Nucleation of superconductivity at a surface in a stepped magnetic field

The linearized Ginzburg–Landau operator H = −∂²/∂x² + (−i∂/∂y − A(x))² + V(x) acts in the continuum half-plane, with ∂ψ/∂x = 0 at x = 0. The field B = A′ is 0 for 0 < x < 0.5 and 1 for x > 0.5, and A(0) = 0. V is 0.5 for 0 < x < 0.5, and otherwise 0. Enclose E, the bottom of the spectrum.

Bounds are rounded outwards (lower ones down, upper ones up), and the least values of G and the parabolas' minima are rounded down. Gaps come from the printed numbers.

Here A = 0 and x − 0.5 in turn. For ψ = e^(iky)f(x), the potential for f is (A − k)² + V, with lowest level E(k).

From above, take f = 12 − x − x² on 0 < x < 3, and 0 elsewhere.
x | ∫f² | ∫f′² | ∫Af² | ∫A²f²
0 to 0.5 | 16339/240 | 7/6 | 0 | 0
0.5 to 3 | 6625/48 | 335/6 | 38125/384 | 145625/1344
The best k is ⟨A⟩ ≈ 0.48173, with energy 0.2766 + 0.5257 − 0.2321 + 0.1652 (the last from V), so E ≤ 0.736.

At k = 0.5, for any continuous F, expanding ∫(f′ + Ff)² ≥ 0 bounds E(k) by the least of G = F′ − F² + (A − 0.5)² + V.
x | F | G | least
0 to 0.25 | −0.12x | 0.63 − 0.0144x² | 0.629
0.25 to 0.5 | −0.12x | 0.63 − 0.0144x² | 0.626
0.5 to 0.75 | −0.34 + 0.56x | 1.4444 − 1.6192x + 0.6864x² | 0.616
0.75 to 1 | −0.43 + 0.68x | 1.4951 − 1.4152x + 0.5376x² | 0.617
1 to 1.25 | −0.51 + 0.76x | 1.4999 − 1.2248x + 0.4224x² | 0.628
1.25 to 1.5 | −0.51 + 0.76x | 1.4999 − 1.2248x + 0.4224x² | 0.612
1.5 to 1.75 | −0.51 + 0.76x | 1.4999 − 1.2248x + 0.4224x² | 0.613
1.75 to 2 | −0.44 + 0.72x | 1.5264 − 1.3664x + 0.4816x² | 0.610
above 2 | −1 + x | 1 | 1.000
The boundary term has the right sign, as F(0) = 0 ≥ 0, so E(0.5) ≥ 0.610, against an uncertified estimate of 0.671.

Outside −2.5 ≤ k ≤ 2.5, |A − k| ≥ 2.5 for 0 ≤ x ≤ 0.5. Any zero of A − k then has 2.5 magnetic lengths of uniform field on each side. Cut out with Neumann ends, that oscillator starts above 0.98|B|, and the potential is higher everywhere else, so E(k) ≥ 0.98. In between, E(k) − k² is a minimum of functions linear in k, so it's concave and lies above its chords. Fine step potentials bound E(k) at each node:
k | E(k) ≥ | parabola below E back to the last node (rounded) | its minimum
−2.5 | 7.986 | – | –
0.3 | 0.685 | k² − 0.4075k + 0.7173 | 0.675 at 0.20
0.46 | 0.669 | k² − 0.8600k + 0.8530 | 0.668 at 0.43
0.6 | 0.680 | k² − 0.9814k + 0.9089 | 0.668 at 0.49
1 | 0.791 | k² − 1.3225k + 1.1135 | 0.676 at 0.66
1.7 | 0.971 | k² − 2.4429k + 2.2339 | 0.741 at 1.22
2.5 | 0.999 | k² − 4.1650k + 5.1615 | 0.824 at 2.08
The weakest stretch, 0.46 to 0.6, gives E ≥ 0.668.

Finite elements at k = 0.461 give E ≤ 0.669809. Adding nodes where the bound is weakest, with each E(k) bounded to five places:
nodes | weakest k | lower | gap/max abs(B) | seconds
2 | 0.70 | −2.3 | 3.0 | 0.5
4 | 1.68 | 0.32 | 0.35 | 0.8
7 | 0.49 | 0.6686 | 0.0012 | 1
10 | 0.45 | 0.669735 | 7.4e-5 | 2
With 10 nodes, the parabolas stay above the unrounded upper bound outside [0.43, 0.49], so any minimizing k lies there.

At k = 0.461, ⟨x⟩ ≈ 0.88, ⟨(A − k)²⟩ ≈ 0.260 and E″ ≈ 1.1, and the regions hold 0.3109 and 0.6891 of the state (uncertified). The band dips at least 0.330 below the bulk Landau level 1.